Lower bounds from smaller clusters, for charges (+2, +1, −1, −2) of masses (2, 2, 1, 1) in a plane

Four point charges move in a continuous plane, with H = Σ pᵢ²/2mᵢ + Σᵢ<ⱼ qᵢqⱼ/rᵢⱼ and ħ = 1. Particles 1 to 4 have charges +2, +1, −1, −2 and masses 2, 2, 1, 1. E is the bottom of the spectrum, at zero total momentum. Labels such as 13 name groups of particles. Bound E by splitting H.

Bounds are rounded outwards (lower ones down, upper ones up). Gaps, and percentages of them, come from the printed numbers.

If H is split into pieces, E is at least the sum of their ground energies. An attraction −g/r with kinetic energy νk²/2, where the momentum k is conjugate to the separation, has the ground energy −2g²/ν. An isolated pair has ν = 1/mᵢ + 1/mⱼ:
attracting pairs | g | ν | energy alone
13 | 2 | 1.5 | −16/3
14 | 4 | 1.5 | −64/3
23 | 1 | 1.5 | −4/3
24 | 2 | 1.5 | −16/3

Drop the repulsions (12, 34) and divide each particle's kinetic energy equally among its attractions. Rounded down, the pairs get ν₁₃ = ν₁₄ = ν₂₃ = ν₂₄ = 0.75, so E ≥ −2[2 × 4/0.75 + 16/0.75 + 1/0.75] ≥ −66.667. Better, particle 1 gives all to 14; 2 gives all to 24; 3 gives 0.67 to 13 and 0.33 to 23; 4 gives 0.83 to 14 and 0.17 to 24. Then ν₁₃ = ν₂₄ = 0.67; ν₁₄ = 1.33; ν₂₃ = 0.33, and E ≥ −2[2 × 4/0.67 + 16/1.33 + 1/0.33] ≥ −54.002.

At zero total momentum p₁ can be eliminated, and any combination Σcₙpₙ with cⱼ − cᵢ = 1 (and c₁ = 0) is conjugate to the separation of i and j. A semidefinite program picks
k₁₃ = 0.277p₂ + p₃ + 0.124p₄, ν₁₃ = 1.109
k₁₄ = 0.459p₂ + 0.308p₃ + p₄, ν₁₄ = 1.405
k₂₃ = −0.4p₂ + 0.6p₃ − 0.05p₄, ν₂₃ = 0.608
k₂₄ = −0.726p₂ − 0.194p₃ + 0.274p₄, ν₂₄ = 0.987
To three decimals, Σνk² is 0.999p₂² + 1.498p₃² + 1.498p₄² + 0.998p₂·p₃ + 0.998p₂·p₄ + 0.999p₃·p₄, and twice the kinetic energy is p₂² + 1.5p₃² + 1.5p₄² + p₂·p₃ + p₂·p₄ + p₃·p₄. Unrounded, the latter minus the former is positive semidefinite. So E ≥ −2[4/1.109 + 16/1.405 + 1/0.608 + 4/0.987] ≥ −41.385.

A triple can also keep part of a repulsion. Each takes a positive part of the kinetic form, which fixes its three ν (rounded here, with their shares of the isolated values; the rest of each is spent in triples that lack that pair). Its energy is at least inf (hφ)/φ for its Hamiltonian h and any φ > 0 (Barta). Here log φ is a polynomial of 255 terms in compactified distances, and Bernstein expansions verify the infimum. With optimized shares:
134: potential −1.88/r₁₃ − 1.68/r₁₄ + 1.84/r₃₄, with ν₁₃ = 1.0232 (68%), ν₁₄ = 0.6178 (41%), ν₃₄ = 0.6861 (34%). Its pair 14 alone would have −9.137, and the triple is above −9.4454.
234: potential −0.59/r₂₃ − 0.12/r₂₄ + 0.16/r₃₄, with ν₂₃ = 0.6907 (46%), ν₂₄ = 0.1531 (10%), ν₃₄ = 0.1934 (9.7%). Its pair 23 alone would have −1.008, and the triple is above −1.0412.
123: potential −0.12/r₁₃ − 0.41/r₂₃ + 0.1/r₁₂, with ν₁₃ = 0.2175 (15%), ν₂₃ = 0.4941 (33%), ν₁₂ = 0.0676 (6.8%). Its pair 23 alone would have −0.6804, and the triple is above −0.7638.
124: potential −2.32/r₁₄ − 1.88/r₂₄ + 1.9/r₁₂, with ν₁₄ = 0.8817 (59%), ν₂₄ = 1.1135 (74%), ν₁₂ = 0.3482 (35%). Its pair 14 alone would have −12.21, and the triple is above −12.4836.
So E ≥ −9.4454 − 1.0412 − 0.7638 − 12.4836 ≥ −23.734.

From above, 200 correlated Gaussians give E ≤ −22.784, in ball arithmetic. Relative to that energy:
pieces | E ≥ | gap | seconds
pairs, equal shares | −66.667 | 193% | –
pairs, tuned shares | −54.002 | 137% | –
pairs, mixed momenta | −41.385 | 82% | 0.03
triples | −23.734 | 4.2% | 180
Thus −23.734 ≤ E ≤ −22.784, from the row for triples. Triples close 95% of the gap that pairs leave.

The rest is uncertified. The triples' own trial energies add up to −23.541, so up to about 20% of their gap comes from bounding them, and the rest from the splitting. With the repulsions dropped, the best triples would give about −40.0. In the Gaussian state the repulsion is 3.14 (12) and 3.00 (34), or 33% of the pairs' gap of 18.601. Each triple's mean in that state exceeds its bound. The last column is the loss, relative to |E|, of the best splitting without that triple and its copies.
triple | mean | excess, over all copies | loss without it
134 | −9.0461 | 0.3993 | 21%
234 | −0.8854 | 0.1558 | under 0.5%
123 | −0.6613 | 0.1025 | under 0.5%
124 | −12.1914 | 0.2922 | 29%

The relaxations' optimal ⟨1/r⟩, beside the Gaussian state's:
pairs | coupling | pairs' optimum | triples' optimum | Gaussians
12 | +2 | dropped | 2.2 | 1.57
13 | −2 | 7.21 | 2.9 | 1.72
14 | −4 | 11.4 | 10 | 10.5
23 | −1 | 6.58 | 3.3 | 2.69
24 | −2 | 8.11 | 3.1 | 1.82
34 | +2 | dropped | 2.0 | 1.50